Glauber dynamics of the Ising model with mixed couplings on the sawtooth chain

Every site of the sawtooth chain (each base site has 2 base bonds and 2 slanted bonds; each tip site has 2 slanted bonds) has a spin + or −. A configuration's weight has a factor 9/10 per base bond with equal spins and 6 per slanted bond with equal spins. At rate 1 each site is redrawn given the rest. Bound the generator's least nonzero decay rate Δ, for all large periodic systems whose length is a multiple of 6 cells.

All bounds and ranges are rounded outwards (lower limits down, upper ones up). The percentage width comes from the printed bounds.

Dobrushin's bound. A one-site difference between two coupled copies heals at rate 1. It spreads to a neighbour no faster than its influence, the total variation by which it changes that neighbour's law. So Δ ≥ 1 − Σ influence. Throughout, outside neighbours are treated as independent, even if shared or adjacent, which only adds cases. A site's law, as one neighbour (the partner) changes, with one row for each value of its odds:
other neighbours | odds +:− without the partner | P(+) if the partner is +, − | influence (decimals rounded up)
base site, base bond (largest only):
base +, slanted ++ | 162:5 | 729/754, 36/37 | 171/27898
base +, slanted +− | 9:10 | 81/181, 1/2 | 19/362
base +, slanted −− | 1:40 | 9/409, 1/37 | 76/15133
base −, slanted +− | 10:9 | 1/2, 100/181 | 19/362
base −, slanted −− | 5:162 | 1/37, 25/754 | 171/27898
base site, slanted bond (largest only):
base ++, slanted + | 243:50 | 729/754, 81/181 | 0.5194
base ++, slanted − | 27:200 | 81/181, 9/409 | 0.4256
base +−, slanted + | 6:1 | 36/37, 1/2 | 35/74
base +−, slanted − | 1:6 | 1/2, 1/37 | 35/74
base −−, slanted − | 50:243 | 100/181, 25/754 | 0.5194
tip site, slanted bond:
slanted + | 6:1 | 36/37, 1/2 | 35/74
slanted − | 1:6 | 1/2, 1/37 | 35/74
With the largest influences rounded up, 1 − max(2·19/362 + 2·35/74, 2·0.5194) is about −0.051, so it fails.

Pairs. Minus the generator is a sum H of projectors hₓ = 1 − (conditional average over site x), which commute unless adjacent, so H² ≥ H + Σ{h,h′} over bonds. Also {h,h′} ≥ −c(th + h′/t) for any t > 0, with c the two sites' maximal correlation given the rest. The largest distinct values:
bond | their odds without each other | joint weights | c²
base | 162:5, 162:5 | [[26244,900], [900,25]] | 29241/778298404
base | 162:5, 9:10 | [[729,900], [25,25]] | 4275²/(1629·50·754·925) = 3249/10099076
base | 9:10, 9:10 | [[81,100], [100,100]] | 1900²/(181·200·181·200) = 361/131044
base | 9:10, 1:40 | [[81,3600], [100,3600]] | 722/2739073
slanted | 243:50, 6:1 | [[2916,81], [100,100]] | 283500²/(2997·200·3016·181) = 0.24563
slanted | 27:200, 6:1 | [[324,9], [400,400]] | 126000²/(333·800·724·409) = 0.20125
slanted | 6:1, 6:1 | [[36,1], [1,1]] | 35²/(37·2·37·2) = 0.22370
So c ≤ 19/362 on base bonds and 0.4957 on slanted bonds. Then 1 − max(2·19/362 + 2·0.4957, 2·0.4957) is about −0.096, so it fails.

The coefficient of h may depend on the other sites, which h leaves alone. An exact check shows {h,h′} + ah + a′h′ ≥ 0 with these a, listed by the site's odds without its partner, for partner +, −:
base site, base bond: 162:5 → 0.0061, 0.0091; 9:10 → 0.0527, 0.0524; 40:1 → 0.0051, 0.0051; 10:9 → 0.0524, 0.0527; 1:40 → 0.0051, 0.0051; 5:162 → 0.0091, 0.0061
base site, slanted bond: 243:50 → 0.4926, 0.4926; 27:200 → 0.3994, 0.4937; 6:1 → 0.4917, 0.4464; 1:6 → 0.4464, 0.4917; 200:27 → 0.4937, 0.3994; 50:243 → 0.4926, 0.4926
tip site, slanted bond: 6:1 → 0.4987, 0.4987; 1:6 → 0.4987, 0.4987
Over its bonds, a site's a add up, for example, to 2·0.0061 + 2·0.4926 = 0.9974 amid base ++, slanted ++ (base); 2·0.0527 + 0.4926 + 0.3994 = 0.9974 amid base ++, slanted +− (base); 0.0524 + 0.0524 + 0.4464 + 0.4464 = 0.9976 amid base +−, slanted +− (base); 2·0.0527 + 0.3994 + 0.4926 = 0.9974 amid base −−, slanted +− (base); 2·0.0061 + 2·0.4926 = 0.9974 amid base −−, slanted −− (base); 2·0.4987 = 0.9974 amid slanted ++ (tip); 0.4987 + 0.4987 = 0.9974 amid slanted +− (tip). The largest possible sum is 0.9976, so Δ ≥ 0.0024.

Clusters. A semidefinite program shares the products in H² among the bonds and the connected sets of k sites, so that each set's Σb{h,h′} + Σah is ≥ 0 for every boundary. Then Δ ≥ 1 − Σa, summed over the sets that contain a site.
k | shapes | boundary cases | Δ ≥ (each a constant) | Δ ≥ (each a depends on the neighbours) | unknowns in the latter | seconds
2 | 2 | 33 | fails (≈ −0.045) | 0.00271 | 28 | 0.03
3 | 4 | 163 | 0.0542 | 0.0614 | 122 | 0.3
4 | 5 | 448 | 0.0608 | 0.0625 | 230 | 5
Without the positive products of non-neighbours, k = 4 gives 0.0616.

Upper bound. Δ ≤ ⟨H²⟩/⟨H⟩ for any test function. Take Σεₓuₓ, with u = 1, −1 on +, − and ε of one sign. With dₓ = hₓuₓ, the ratio is 1 + 2Σ_bonds Re(ε*ε′)⟨dd′⟩/Σ_sites |ε|²⟨d²⟩. Each average lies between its extremes over all boundary conditions of a surrounding patch:
patch | ⟨d²⟩ base | ⟨d²⟩ tip | ⟨dd′⟩ base | ⟨dd′⟩ slanted | Δ ≤
7 sites (0.02 s) | 0.308 to 0.391 | 0.302 to 0.387 | 0.00603 to 0.00616 | −0.185 to −0.145 | 0.271
10 sites (0.05 s) | 0.328 to 0.368 | 0.322 to 0.363 | 0.00607 to 0.00613 | −0.174 to −0.155 | 0.169
14 sites (0.07 s) | 0.343 to 0.352 | 0.337 to 0.347 | 0.00609 to 0.00611 | −0.167 to −0.162 | 0.0905
20 sites (2 s) | 0.3469 to 0.3479 | 0.3417 to 0.3427 | 0.006098 to 0.0061 | −0.1646 to −0.1641 | 0.0672
Per cell, the last is 1 + (2·0.0061 − 4·0.1641)/(0.3479 + 0.3427). So 0.0625 ≤ Δ ≤ 0.0672, a width of 7.0% of the upper bound.